The magnetization curve of the spin-1 Heisenberg period-three chain

Each cell n ∈ ℤ has spins aₙ, bₙ and cₙ of length 1 (ħ = 1), and

H = H₀ − h Sᶻ_total, with H₀ = Σₙ [aₙ·bₙ + 0.5 bₙ·cₙ + 0.25 cₙ·aₙ₊₁].

Bound M, the ground state's Sᶻ per cell, for h ≥ 0.

Bounds on energies, M and h are rounded outwards (lower ones down, upper ones up). Widths come from the printed bounds.

Let e(h) be the ground-state energy per cell. At h = 1.2, the translates of

K = 0.6 a₁·b₁ + 0.4 a₂·b₂ + 0.5 b₁·c₁ + 0.25 c₁·a₂ − 0.5 aᶻ₁ − 0.7 aᶻ₂ − 0.9 bᶻ₁ − 0.3 bᶻ₂ − 1.2 cᶻ₁

add up to H. The lowest sectors of K begin at −2.904 for total Sᶻ = 0 (51 states), −3.461 for 1 (45), −3.424 for 2 (30) and −3.179 for 3 (15). So e(1.2) ≥ −3.461.

Below, L ≤ e comes in the same way from clusters of up to seven spins, with optimized weights. These are separate certificates, which are not printed, and L(1.2) = −3.4458 improves on the bound from K. A matrix-product state with ⟨H₀⟩ ≤ ε and magnetization m (both rounded safely) gives e ≤ U = ε − hm, rounded up. Reversing all spins shows that M ≥ 0 for h > 0. A ground state at h is a trial state at h′, so (h′ − h)M ≤ U(h) − L(h′), and the best h′ on each side gives the last column. A cluster certificate proves M = 3 for h > 2.547.

h | ε | m | U | L | proved M
0 | −2.5526 | 0 | −2.5526 | −2.568 | within ±0.22
0.2 | −2.5157 | 0.2671 | −2.5691 | −2.596 | 0.005 to 0.58
0.4 | −2.3952 | 0.6703 | −2.6633 | −2.684 | 0.33 to 0.91
0.6 | −2.2393 | 1 | −2.8393 | −2.8444 | 0.77 to 1.01
0.8 | −2.2393 | 1 | −3.0393 | −3.0423 | 0.974 to 1.017
1 | −2.2393 | 1 | −3.2393 | −3.243 | 0.987 to 1.033
1.2 | −2.2393 | 1 | −3.4393 | −3.4458 | 0.992 to 1.069
1.4 | −2.0039 | 1.1699 | −3.6417 | −3.653 | 0.99 to 1.52
1.6 | −1.1296 | 1.7527 | −3.9339 | −3.945 | 1.40 to 1.99
1.8 | −0.7282 | 2 | −4.3282 | −4.3301 | 1.916 to 2.004
2 | −0.72827 | 2 | −4.72827 | −4.72918 | 1.990 to 2.007
2.2 | −0.7282 | 2 | −5.1282 | −5.1296 | 1.995 to 2.018
2.4 | −0.7282 | 2 | −5.5282 | −5.5317 | 1.99 to 2.61
2.6 | 1.75 | 3 | −6.05 | −6.05 | 3

The trial energy −2.2393 − h exceeds L(0.6) by at most 0.0051 and L(1.4) by at most 0.0137, so 1 − 0.0051/(h − 0.6) ≤ M ≤ 1 + 0.0137/(1.4 − h) in between. For 0.75 ≤ h ≤ 1.05, this keeps M within 0.966 to 1.040, where 1 is 1/3 of saturation. The trial state at h = 0.6 has, averaged over n, ⟨aᶻₙ⟩ = 0.406, ⟨bᶻₙ⟩ = −0.249, ⟨cᶻₙ⟩ = 0.843, ⟨aₙ·bₙ⟩ = −1.783, ⟨bₙ·cₙ⟩ = −0.975 and ⟨cₙ·aₙ₊₁⟩ = 0.123.

The trial energy −0.72827 − 2h exceeds L(1.8) by at most 0.00183 and L(2.4) by at most 0.00343, so 2 − 0.00183/(h − 1.8) ≤ M ≤ 2 + 0.00343/(2.4 − h) in between. For 1.95 ≤ h ≤ 2.25, this keeps M within 1.987 to 2.023, where 2 is 2/3 of saturation. The trial state at h = 2 has, averaged over n, ⟨aᶻₙ⟩ = 0.610, ⟨bᶻₙ⟩ = 0.441, ⟨cᶻₙ⟩ = 0.948, ⟨aₙ·bₙ⟩ = −0.878, ⟨bₙ·cₙ⟩ = 0.074 and ⟨cₙ·aₙ₊₁⟩ = 0.452.

At h = 1, the rows 0.6 and 1.2 give (−2.8444 + 3.2393)/0.4 ≤ M ≤ (−3.2393 + 3.4458)/0.2. That interval depends on the cluster (a run of sites in the order a₁, b₁, c₁, a₂, …) as follows.

best of up to three clusters of each length, by the sum of both L | L(0.6) | L(1.2) | M(1) | width, as a part of saturation | time
c₁…c₂ | −2.861 | −3.5 | 0.94 to 1.31 | 12% | 0.08 s
c₁…a₃ | −2.861 | −3.461 | 0.94 to 1.11 | 5.7% | 0.1 s
a₁…c₂ | −2.853 | −3.452 | 0.965 to 1.064 | 3.3% | 0.4 s
first table (up to 7 spins) | −2.8444 | −3.4458 | 0.987 to 1.033 | 1.5% | 0.8 s

The rounded table can't prove an exactly flat plateau, but it limits how wide one can be. A state of magnetization M has ⟨H₀⟩ ≥ L + hM for every row of the first table. To be a ground state it must lie at or below every trial energy, which is possible only between the fields listed here for chosen values of M.

M | ⟨H₀⟩ ≥ | lowest h | highest h
0 | −2.568 | 0 | (−2.5157 + 2.568)/0.2671 ≤ 0.20
1 | −2.2423 | (−2.2423 + 2.3952)/(1 − 0.6703) ≥ 0.46 | (−2.0039 + 2.2423)/(1.1699 − 1) ≤ 1.41
2 | −0.72918 | (−0.72918 + 1.1296)/(2 − 1.7527) ≥ 1.61 | (1.75 + 0.72918)/(3 − 2) ≤ 2.48